H₄³⁺ as an irregular planar cluster: a lower bound from the local energy, built term by term

An electron moves around these fixed nuclei, with positions (x, y, z) in bohr:
  1: charge 1 at (−0.2, 1.9, 0)
  2: charge 1 at (0, −1.8, 0)
  3: charge 1 at (−2.8, −0.2, 0)
  4: charge 1 at (3.1, 0, 0)
E is the ground-state energy. In atomic units, without the constant repulsion between the nuclei, H = −∇²/2 + V, where V is the sum over the nuclei of −(charge)/(distance from the nucleus). Write Δ for ∇².
A variational calculation with many Gaussians gives E ≈ −1.4729 (computed). The task is to prove a lower bound without a basis set.

Terms that are alike share a coefficient, and are written as sums:
  Σ is over all the nuclei
  Σ_A is over nucleus 1
  Σ_B is over nucleus 2
  Σ_C is over nucleus 3
  Σ_D is over nucleus 4
  Σ_K is over the pair (2, 3), 3.2 apart
  Σ_L is over the pair (1, 3), 3.3 apart
  Σ_M is over the pair (2, 4), 3.6 apart
  Σ_N is over the pair (1, 2), 3.7 apart
  Σ_O is over the pair (1, 4), 3.8 apart
  Σ_T is over the triple (1, 2, 3)
Inside a sum, a, b and d are the electron's distances from the first, second and third nucleus. So |∇a| = 1 and Δa = 2/a, and c = ∇a·∇b is the cosine of the angle between the directions to the two nuclei. Also r² = x² + y² + z².

The local energy of φ = exp(−S) is
  W = Hφ/φ = V + ΔS/2 − |∇S|²/2.
For any state ψ, integration by parts gives ⟨ψ|H − W|ψ⟩ = ∫|∇ψ − ψ∇φ/φ|²/2 ≥ 0, so E ≥ inf W (Barta's inequality). Here S must be finite inside the region. It may have cusps, but no kink across a surface, which would add a delta function to W. W is concave in the coefficients of S, so optimizing them is a convex problem with one constraint for each configuration, and only a few constraints are active. Adding a multiple of f to S changes W at the rate Δf/2 − ∇S·∇f. It can raise the best bound by at most its coefficient times the sum of these rates, weighted by the active constraints' Lagrange multipliers. Limits are for ε → 0⁺. Where W diverges, the constraint is that its leading coefficient is not negative, and the rates are those of that coefficient. The rates use the printed coefficients. Multipliers and optimized values are only computed. The multipliers add up to 1, apart from those where W diverges, and negligible ones are left out. “Proved” means that W ≥ the bound was verified for all configurations by interval arithmetic on boxes, with 1/r as a coordinate far away, and with each pole bounded through its coefficient. Proved bounds are rounded down, and the gaps and their percentages come from the bounds and E as printed.

Start with S = α Σ_A(a) + β Σ_B(a) + γ Σ_C(a) + δ Σ_D(a), a product of orbitals on all the nuclei. W's poles at the nuclei must not be negative, so α ≥ 1, β ≥ 1, γ ≥ 1 and δ ≥ 1. But far away all the ∇a are parallel, so |∇S|² tends to at least 16, and the best bound is only −8. S needs each cusp only near its own nucleus.

Each new term comes from a scan of simple ones, with additive constants sized from the variational calculation. Every candidate in turn is added, with all the coefficients roughly optimized, and one is picked by how close its bound comes to the computed E, with a penalty for a long formula. The other candidates shown are sampled afterwards, favouring those that gain, but leaving out any that beat it or nearly tie. Pairs of the candidates shown are tried too, though some may be skipped. A pair is kept only if it looks clearly better than those tried that include the term picked and have no tiny coefficient. The search also tries dropping a term that it added earlier, or changing any additive constant in it. These tries are reported only when they are adopted.

Round 1. About 310 candidates are tried for a term ηf, including these:
  f = ln(Σ(exp(−0.8a))), for which, with m for the sum, ∇m = Σ((−0.8 exp(−0.8a))∇a), Δm = Σ((0.64 − 1.6/a) exp(−0.8a)) and Δf = Δm/m − |∇m|²/m².
  f = Σ_K(ln(5 + (a − b)²)), Δf = Σ_K(4(a − b)/(a(5 + (a − b)²)) − 4(a − b)/(b(5 + (a − b)²)) + 4(1 − c)/(5 + (a − b)²) + 8(a − b)²(c − 1)/(5 + (a − b)²)²).
  f = Σ_O(ab/(2 + a + b)), Δf = Σ_O(2a/(b(2 + a + b)) + 2b/(a(2 + a + b)) + 2c/(2 + a + b) − 2a(2 + c)/(2 + a + b)² − 2b(2 + c)/(2 + a + b)² + 4ab(1 + c)/(2 + a + b)³).
  f = Σ_O(1/(a + b)), Δf = Σ_O(−2/(a(a + b)²) − 2/(b(a + b)²) + 4(1 + c)/(a + b)³).
  f = Σ_K((a − b)³), Δf = Σ_K(−6a²/b + 30a + 6b²/a − 30b − 12ac + 12bc).
  f = Σ_O(ab/(5 + a + b)), Δf = Σ_O(2a/(b(5 + a + b)) + 2b/(a(5 + a + b)) + 2c/(5 + a + b) − 2a(2 + c)/(5 + a + b)² − 2b(2 + c)/(5 + a + b)² + 4ab(1 + c)/(5 + a + b)³).
With all the coefficients optimized again:
  f | best η | bound
  ln(Σ(exp(−0.8a))) | −1.4 | −1.54
  Σ_K(ln(5 + (a − b)²)) | −1.4 | −4.35
  Σ_O(ab/(2 + a + b)) | 2.1 | −4.40
  Σ_O(1/(a + b)) | −4.2 | −7.07
  Σ_K((a − b)³) | no gain (meaning under about 1% of what is left to gain)
  Σ_O(ab/(5 + a + b)) | 3.1 | −4.38
Keep ln(Σ(exp(−0.8a))), so that S = α Σ_A(a) + β Σ_B(a) + γ Σ_C(a) + δ Σ_D(a) + η ln(Σ(exp(−0.8a))).
With η = −1.37, δ = 0.03, γ = 0.06, β = 0.117 and α = 0.09, E ≥ −1.539 is proved, which leaves a gap of 0.066 to the computed E.

Round 2. About 290 candidates are tried for a term ζf, including these:
  f = Σ_O(ab/(a + b)), Δf = Σ_O(2a/(b(a + b)) + 2b/(a(a + b)) + 2c/(a + b) − 2a(2 + c)/(a + b)² − 2b(2 + c)/(a + b)² + 4ab(1 + c)/(a + b)³).
  f = Σ_L((a − b)²), Δf = Σ_L(12 − 4a/b − 4b/a − 4c).
  f = Σ_O((a − b)²), Δf = Σ_O(12 − 4a/b − 4b/a − 4c).
  f = Σ_D(ln(5 + a)), Δf = Σ_D(2/(a(5 + a)) − 1/(5 + a)²).
  f = Σ_M(1/(a + b)), Δf = Σ_M(−2/(a(a + b)²) − 2/(b(a + b)²) + 4(1 + c)/(a + b)³).
  f = √(5 + r²), Δf = 3/√(5 + r²) − r²/((5 + r²)√(5 + r²)).
  f = ln(Σ_A(exp(−0.8a)) + Σ_B(exp(−0.8a)) + 2 Σ_C(exp(−0.8a)) + Σ_D(exp(−0.8a))).
With all the coefficients optimized again:
  f | best ζ | bound
  Σ_O(ab/(a + b)) | no gain
  Σ_L((a − b)²) | no gain
  Σ_O((a − b)²) | 0.0021 | −1.536
  Σ_D(ln(5 + a)) | −0.32 | −1.536
  Σ_M(1/(a + b)) | 0.49 | −1.533
  √(5 + r²) | 0.32 | −1.522
  ln(Σ_A(exp(−0.8a)) + Σ_B(exp(−0.8a)) + 2 Σ_C(exp(−0.8a)) + Σ_D(exp(−0.8a))) | 0.23 | −1.536
Keep √(5 + r²), so that S = α Σ_A(a) + β Σ_B(a) + γ Σ_C(a) + δ Σ_D(a) + η ln(Σ(exp(−0.8a))) + ζ√(5 + r²).
With ζ = 0.32, η = −1.51, δ = −0.06, γ = −0.04, β = 0 and α = −0.027, E ≥ −1.523 is proved, which leaves a gap of 0.050.

Round 3. About 290 candidates are tried for a term κf, including these:
  f = Σ_L((a − b)⁴), Δf = Σ_L(8(a − b)³/a − 8(a − b)³/b + 24(1 − c)(a − b)²).
  f = Σ_M(ln(2 + (a − b)²)), Δf = Σ_M(4(a − b)/(a(2 + (a − b)²)) − 4(a − b)/(b(2 + (a − b)²)) + 4(1 − c)/(2 + (a − b)²) + 8(a − b)²(c − 1)/(2 + (a − b)²)²).
  f = ln(Σ_A(exp(−a)) + Σ_B(exp(−a)) + Σ_C(exp(−a)) + 1.5 Σ_D(exp(−a))).
  f = Σ_L((a − b)²/(a + b)²), Δf = Σ_L(4(a − b)/(a(a + b)²) − 4(a − b)/(b(a + b)²) + 4(1 − c)/(a + b)² − 4(a − b)²/(a(a + b)³) − 4(a − b)²/(b(a + b)³) + 12(1 + c)(a − b)²/(a + b)⁴).
  f = ln(Σ_A(exp(−a)) + 0.7 Σ_B(exp(−a)) + Σ_C(exp(−a)) + Σ_D(exp(−a))).
  f = Σ_N((a − b)²), Δf = Σ_N(12 − 4a/b − 4b/a − 4c).
With all the coefficients optimized again:
  f | best κ | bound
  Σ_L((a − b)⁴) | −0.000093 | −1.521
  Σ_M(ln(2 + (a − b)²)) | −0.014 | −1.521
  ln(Σ_A(exp(−a)) + Σ_B(exp(−a)) + Σ_C(exp(−a)) + 1.5 Σ_D(exp(−a))) | 0.51 | −1.513
  Σ_L((a − b)²/(a + b)²) | no gain
  ln(Σ_A(exp(−a)) + 0.7 Σ_B(exp(−a)) + Σ_C(exp(−a)) + Σ_D(exp(−a))) | 0.52 | −1.511
  Σ_N((a − b)²) | −0.0074 | −1.517
Keep ln(Σ_A(exp(−a)) + 0.7 Σ_B(exp(−a)) + Σ_C(exp(−a)) + Σ_D(exp(−a))), so that S = α Σ_A(a) + β Σ_B(a) + γ Σ_C(a) + δ Σ_D(a) + η ln(Σ(exp(−0.8a))) + ζ√(5 + r²) + κ ln(Σ_A(exp(−a)) + 0.7 Σ_B(exp(−a)) + Σ_C(exp(−a)) + Σ_D(exp(−a))).
With κ = 0.5, ζ = 0.3, η = −2.21, δ = −0.08, γ = −0.062, β = −0.013 and α = −0.03, E ≥ −1.513 is proved, which leaves a gap of 0.040.

Round 4. About 280 candidates are tried for a term νf, including these:
  f = (x³ − 3xy²)/(2 + r²)², Δf = −36x³/(2 + r²)³ + 108xy²/(2 + r²)³ + 24r²x³/(2 + r²)⁴ − 72r²xy²/(2 + r²)⁴.
  f = Σ_T(abd/(a + b + d)²).
  f = (x³ − 3xy²)/(5 + r²)², Δf = −36x³/(5 + r²)³ + 108xy²/(5 + r²)³ + 24r²x³/(5 + r²)⁴ − 72r²xy²/(5 + r²)⁴.
  f = Σ_N((a − b)²).
  f = Σ_N(ln(a + b)), Δf = Σ_N(2/(a(a + b)) + 2/(b(a + b)) − 2(1 + c)/(a + b)²).
With all the coefficients optimized again:
  f | best ν | bound
  (x³ − 3xy²)/(2 + r²)² | no gain
  Σ_T(abd/(a + b + d)²) | −0.11 | −1.510
  (x³ − 3xy²)/(5 + r²)² | 0.071 | −1.510
  Σ_N((a − b)²) | −0.0095 | −1.505
  Σ_N(ln(a + b)) | −0.24 | −1.502
Keep Σ_N(ln(a + b)), so that S = α Σ_A(a) + β Σ_B(a) + γ Σ_C(a) + δ Σ_D(a) + η ln(Σ(exp(−0.8a))) + ζ√(5 + r²) + κ ln(Σ_A(exp(−a)) + 0.7 Σ_B(exp(−a)) + Σ_C(exp(−a)) + Σ_D(exp(−a))) + ν Σ_N(ln(a + b)).
With ν = −0.24, κ = 0.5, ζ = 0.4, η = −2.25, δ = −0.1, γ = −0.085, β = 0.002 and α = −0.01, E ≥ −1.504 is proved, which leaves a gap of 0.031.
At the optimum, the active constraints are:
  (1) (−0.7, 0.8, 0), 1.2 from nucleus 1: multiplier 0.44
  (2) (0.9, −2.4, 0), 1.1 from nucleus 2: multiplier 0.39
  (3) (−1.04, 2.03, 0), 0.85 from nucleus 1: multiplier 0.13
  (4) (−3.16, −0.2, 0), 0.36 from nucleus 3: multiplier 0.02
  (5) (0.6, 2.3, 0), 0.89 from nucleus 1: multiplier 0.02
  (6) (ε − 0.2, 1.9, 0), on nucleus 1: εW → α − 0.685η − 0.93κ + 0.27ν − 1 (to three digits), multiplier 0.043

Round 5. About 280 candidates are tried for a term τf, including these:
  f = y/(5 + r²)², Δf = 24r²y/(5 + r²)⁴ − 20y/(5 + r²)³.
  f = ln(Σ_A(exp(−0.8a)) + Σ_B(exp(−0.8a)) + Σ_C(exp(−0.8a)) + 0.5 Σ_D(exp(−0.8a))).
  f = Σ_K(1/(a² + b²)), Δf = Σ_K(−12/(a² + b²)² + 8a²/(a² + b²)³ + 8b²/(a² + b²)³ + 16abc/(a² + b²)³).
  f = Σ_O(b/(5 + a)), Δf = Σ_O(2/(b(5 + a)) − 2b/(a(5 + a)²) − 2c/(5 + a)² + 2b/(5 + a)³).
  f = ln(Σ_A(exp(−0.5a)) + Σ_B(exp(−0.5a)) + Σ_C(exp(−0.5a)) + 0.5 Σ_D(exp(−0.5a))).
  f = Σ_C(ln(0.5 + a²)), Δf = Σ_C(6/(0.5 + a²) − 4a²/(0.5 + a²)²).
With all the coefficients optimized again:
  f | rates at (1), (2), (3), (4), (5), (6) | weighted sum | best τ | bound
  y/(5 + r²)² | −0.023, −0.0061, 0.0027, −0.00083, 0.0037, 0 | −0.012 | −0.49 | −1.4997
  ln(Σ_A(exp(−0.8a)) + Σ_B(exp(−0.8a)) + Σ_C(exp(−0.8a)) + 0.5 Σ_D(exp(−0.8a))) | −0.170, 0.285, −0.0257, −0.882, 0.109, −0.699 | −0.013 | −0.86 | −1.4943
  Σ_K(1/(a² + b²)) | −0.018, 0.032, 0.0093, 0.051, 0.015, 0 | 0.0071 | no gain
  Σ_O(b/(5 + a)) | −0.039, 0.052, −0.17, −0.069, 0.094, −0.15 | −0.025 | −0.12 | −1.5007
  ln(Σ_A(exp(−0.5a)) + Σ_B(exp(−0.5a)) + Σ_C(exp(−0.5a)) + 0.5 Σ_D(exp(−0.5a))) | −0.16, 0.21, −0.0055, −0.36, 0.11, −0.35 | −0.0093 | −0.89 | −1.4966
  Σ_C(ln(0.5 + a²)) | 0.39, −0.47, 0.22, 2.6, −0.47, 0 | 0.060 | 0.0070 | −1.5021
Keep ln(Σ_A(exp(−0.8a)) + Σ_B(exp(−0.8a)) + Σ_C(exp(−0.8a)) + 0.5 Σ_D(exp(−0.8a))), so that S = α Σ_A(a) + β Σ_B(a) + γ Σ_C(a) + δ Σ_D(a) + η ln(Σ(exp(−0.8a))) + ζ√(5 + r²) + κ ln(Σ_A(exp(−a)) + 0.7 Σ_B(exp(−a)) + Σ_C(exp(−a)) + Σ_D(exp(−a))) + ν Σ_N(ln(a + b)) + τ ln(Σ_A(exp(−0.8a)) + Σ_B(exp(−0.8a)) + Σ_C(exp(−0.8a)) + 0.5 Σ_D(exp(−0.8a))).
With τ = −0.86, ν = −0.2, κ = 0.53, ζ = 0.38, η = −1.42, δ = −0.07, γ = −0.06, β = −0.024 and α = −0.026, E ≥ −1.495 is proved, which leaves a gap of 0.022.

In all, S = −0.026 Σ_A(a) − 0.024 Σ_B(a) − 0.06 Σ_C(a) − 0.07 Σ_D(a) − 1.42 ln(Σ(exp(−0.8a))) + 0.38√(5 + r²) + 0.53 ln(Σ_A(exp(−a)) + 0.7 Σ_B(exp(−a)) + Σ_C(exp(−a)) + Σ_D(exp(−a))) − 0.2 Σ_N(ln(a + b)) − 0.86 ln(Σ_A(exp(−0.8a)) + Σ_B(exp(−0.8a)) + Σ_C(exp(−0.8a)) + 0.5 Σ_D(exp(−0.8a)))
gives E ≥ −1.495. The gap is 1.5% of the binding energy, −E.